Temple and Schur bounds for Ni₂Cu₂ as a cubane

Sites 1, 2 are Ni²⁺ (s = 1); sites 3, 4 are Cu²⁺ (s = 1/2). H = Σ J Sᵢ·Sⱼ over 6 bonds (model values, cm⁻¹):
J = 60 on 1–4, 2–3
J = 40 on 2–4
J = 20 on 1–2, 1–3
J = 9 on 3–4
Bound E(S), the lowest energy of total spin S, and find the ground state's spin.

Bounds are rounded outwards (lower ones down, upper ones up), and the squared elements w and the terms of Schur's sum are rounded up. Errors and differences come from the printed numbers.

With S(…) summing spins, H is H₀ = 60 S₁·S₄ + 60 S₂·S₃ + 20 S(1,4)·S(2,3) plus V = 20 S₂·S₄ − 11 S₃·S₄. If S(1,4) and S(2,3) have spins a and b, H₀ has Kambe's levels ε = 20 a(a+1) + 20 b(b+1) + 10 S(S+1) − 165. Piece by piece,
  20 S₂·S₄ ≥ −20×(1/2)×(1 + 1) = −20
  −11 S₃·S₄ ≥ −11×(1/2)×(1/2) = −2.75
So V ≥ −20 − 2.75 = −22.75.

By Weyl, a sector's nth level is at least its nth ε − 22.75; ρ is this bound for n = 2. Its first Kambe state has ⟨H⟩ = η ≥ E, where each bond of V adds J × projection factors × the dot product of the groups it joins. V's squared elements w to other states follow from 6j symbols, and only nonzero ones are listed. Temple gives E ≥ η − Σw/(ρ − η) if η < ρ. The Schur complement gives E ≥ L if L < ρ and Σ w/(ε − 22.75 − L) ≤ η − L.

S = 1, 4 multiplets: (a, b) = (1/2, 1/2) at ε = −115, (1/2, 3/2) at −55, (3/2, 1/2) at −55, (3/2, 3/2) at 5.
  η = −115 + 20×(4/3)×(−1/3)×(1/4) − 11×(−1/3)×(−1/3)×(1/4) = −4231/36, between −117.528 and −117.527, and ρ = −77.75.
  To (1/2, 3/2) at −55: w = (20 + 11)²×2/81 < 23.73
  To (3/2, 1/2) at −55: w = (4×20 + 11)²×2/81 < 204.5
  To (3/2, 3/2) at 5: w = (20 + 11)²×10/81 < 118.7
  Temple: E ≥ −117.528 − 346.93/39.777 ≥ −126.25.
  Schur: L = −123.63 works, as 23.73/45.88 + 204.5/45.88 + 118.7/105.88 ≤ 0.518 + 4.458 + 1.122 = 6.098 ≤ 6.102.

S = 0, 2 multiplets: (a, b) = (1/2, 1/2) at ε = −135, (3/2, 3/2) at −15.
  η = −135 + 20×(4/3)×(−1/3)×(−3/4) − 11×(−1/3)×(−1/3)×(−3/4) = −1529/12, between −127.417 and −127.416, and ρ = −37.75.
  To (3/2, 3/2) at −15: w = (20 + 11)²×2/9 < 213.6
  Temple: E ≥ −127.417 − 213.6/89.666 ≥ −129.80.
  Schur: L = −129.74 works, as 213.6/91.99 ≤ 2.322 ≤ 2.323.

Diagonalization certifies −122.238 ≤ E(1) ≤ −122.237. Errors from that upper end, relative to η − E ≈ −117.527 + 122.237 = 4.71, with Schur and Ritz keeping the lowest Kambe states exactly:
  Weyl: ≥ −137.75 (329%)
  Temple: ≥ −126.25 (85%)
  1 state: ≥ −123.63 (30%), ≤ −117.527 (100%)
  3 states: ≥ −122.332 (2.0%), ≤ −121.54 (15%)

For other spins Weyl gives E(2) ≥ −37.75 from (1/2, 3/2), E(3) ≥ 82.25 from (3/2, 3/2). So S = 0 is lowest, by between −122.238 + 127.416 = 5.178 and −122.237 + 129.74 = 7.503 cm⁻¹.